The lowest [3,1]F° level of four electrons on a many-valley donor of charge 6, by projecting the repulsion

In an isotropic effective-mass model, four electrons with spin and valley labels are bound to a fixed charge Z = 6. In the continuum and in effective hartree, H = Σᵢ(pᵢ²/2 − 6/rᵢ) + Σᵢ<ⱼ 1/rᵢⱼ. The sector [3,1]F° has an orbital function of Young symmetry [3,1] (three electrons can share an orbital, but not four), L = 3 and odd parity, with multiplets at E₁ ≤ E₂ ≤ …. Enclose E₁.

Bounds and ranges are rounded outwards (lower ends down, upper ends up), with the blocks' levels rounded down. The shares kept and each step's gap come from the printed numbers.

Without repulsion the orbitals lie at −18/n², and [3,1]F° begins with 1s³4f at −55.125; 1s³5f at −54.72. So E₁ ≥ −55.125. As Z → ∞ the lowest level becomes 1s³4f. The hydrogenic Slater integrals of 1s³4f, in units of Z, are F⁰ = 5/8 for 1s²; F⁰ = 122069/1953125, G³ = 704/48828125 for 1s4f.

For a projector P on pair functions, Cauchy–Schwarz gives 1/r₁₂ ≥ P(P r₁₂ P)⁻¹P (Bazley). With a single function this replaces ⟨1/r₁₂⟩ by 1/⟨r₁₂⟩. At Z = 6 the six pairs of 1s³4f [3,1]F° are:
pair | number | ⟨1/r₁₂⟩ | ⟨r₁₂⟩ | share kept
1s² [2]S | 3 | F⁰ = 3.750 | 0.3646 | 73%
1s4f [1,1]F° | 2 | F⁰ − G³/7 = 0.3750 | 3.010 | 89%
1s4f [2]F° | 1 | F⁰ + G³/7 = 0.3750 | 3.010 | 89%
Summed over pairs, that keeps 9.22 of a repulsion of 12.4.

Let P cover all pairs from 1s, 4f, so that an electron outside this set feels no repulsion. Lower all omitted orbitals of each l to the first of them, written for instance ≥5f (Fox). This comparison Hamiltonian splits into blocks. The inner block, with all four in the set, has five states, starting at −45.900. The others have infinitely degenerate levels. Here are the lowest few, one for each symmetry of the core, which is named by its largest component:
1s³ [3]S + ≥5f: −45.772 − 18/25 ≥ −46.492
1s² [2]S + ≥2p, ≥3d: −33.258 − 18/4 − 18/9 ≥ −39.758
The first undercuts −45.900, so E₁ ≥ −46.492.

Next we add hydrogenic shells or compact orbitals r^(l+j) exp(−12r), j = 0, 1, …, whose one-electron levels are also replaced by lower bounds. Compact (1,1) means one s and one p in all. At each step E₁ lies above the lesser of the two block columns, and below full CI in the same orbitals, all verified in interval arithmetic. Gaps are relative to 11.299, the best CI energy's rise above −55.125, and times leave out the integrals and the other moves.
step | added | states | inner block's lowest level | lowest other block | CI | gap | seconds | other moves tried, and their gaps
1 | 1s, 4f | 5 | −45.900 | [3]S + ≥5f at −46.492 | −42.750 | 33% | 0.1 | –
2 | compact (1,1) | 36 | −44.611 | [3]S + ≥5f at −45.201 | −43.045 | 19% | 0.07 | 5f–6f: 28%
3 | compact (2,2,1) | 404 | −44.083 | [3]S + ≥5f at −44.674 | −43.376 | 11% | 0.3 | 5f–6f: 13%
4 | 5f–6f | 1983 | −44.236 | [3]S + ≥7f at −44.322 | −43.658 | 5.9% | 0.9 | compact (3,3,2,1): 8.8%
5 | compact (3,3,2,1) | 9348 | −44.058 | [3]S + ≥7f at −44.143 | −43.780 | 3.2% | 2.9 | 7f: 5.1%
6 | compact (5,4,3,2) | 30885 | −43.990 | [3]S + ≥7f at −44.075 | −43.826 | 2.2% | 7.2 | 7f: 2.5%
7 | 7f | 42678 | −43.990 | [3]S + ≥8f at −43.989 | −43.826 | 1.5% | 16 | –
Step 4 moves the limiting block's ≥5f to ≥7f, worth 18(1/25 − 1/49) = 0.353, and the bound, now set by [3]S + ≥7f, gains 0.352. Step 7 moves the limiting block's ≥7f to ≥8f, worth 18(1/49 − 1/64) = 0.0861, and the bound, now set by the inner block, gains 0.085. Thus −43.990 ≤ E₁ ≤ −43.826, from step 7.

These diagnostics are uncertified, and use unrounded values. The last CI state's repulsion of 10.2 comes mainly from the pair symmetries below. The fourth column is the share that the projection misses in each step's own CI state. The last is how far the lowest inner level, whichever state that then is, falls if this symmetry's repulsion is dropped.
symmetry | pairs | repulsion | missed at steps 1–7 | fall
[2]S | 3.00 | 9.66 | 27%, 6.6%, 2.9%, 2.9%, 2.0%, 1.6%, 1.6% | 10.3
[1,1]F° | 2.00 | 0.374 | 11%, 11%, 11%, 0.19%, 0.20%, 0.21%, 0.20% | 0.504
[2]F° | 1.00 | 0.187 | 11%, 11%, 11%, 0.19%, 0.20%, 0.21%, 0.21% | 0.220
In all 0.15 is missed, 99% of it in [2]S pairs, against a last gap of 0.164. Traces aside, the CI state (in brackets, the inner block's) has 2.997 (2.997) s, 0.003 (0.002) p and 1.000 (1.000) f electrons, and in unscreened orbitals it includes 56% (55%) 1s³5f, 33% (34%) 1s³4f and 7.1% (6.9%) 1s³6f.

The [3,1]F° continuum starts at the lowest [3]S level of three electrons, which a separate calculation puts in [−43.56, −43.55]. So E₁ is bound by 0.26 to 0.44. With the inner block's next level in place of its lowest, the best step gives only E₂ ≥ −43.989, which proves no gap above E₁.

Beyond first order, Δ = E₁ + (49/32)Z² − 2.06250Z lies in [−1.240, −1.076]. Projection and CI at other charges give:
Z = 4 (1s, 4f–7f + 14 compact): E₁ in [−17.510, −17.319], Δ in [−1.260, −1.069]
Z = 10 (1s, 4f–6f + 14 compact): E₁ in [−133.895, −133.575], Δ in [−1.395, −1.075]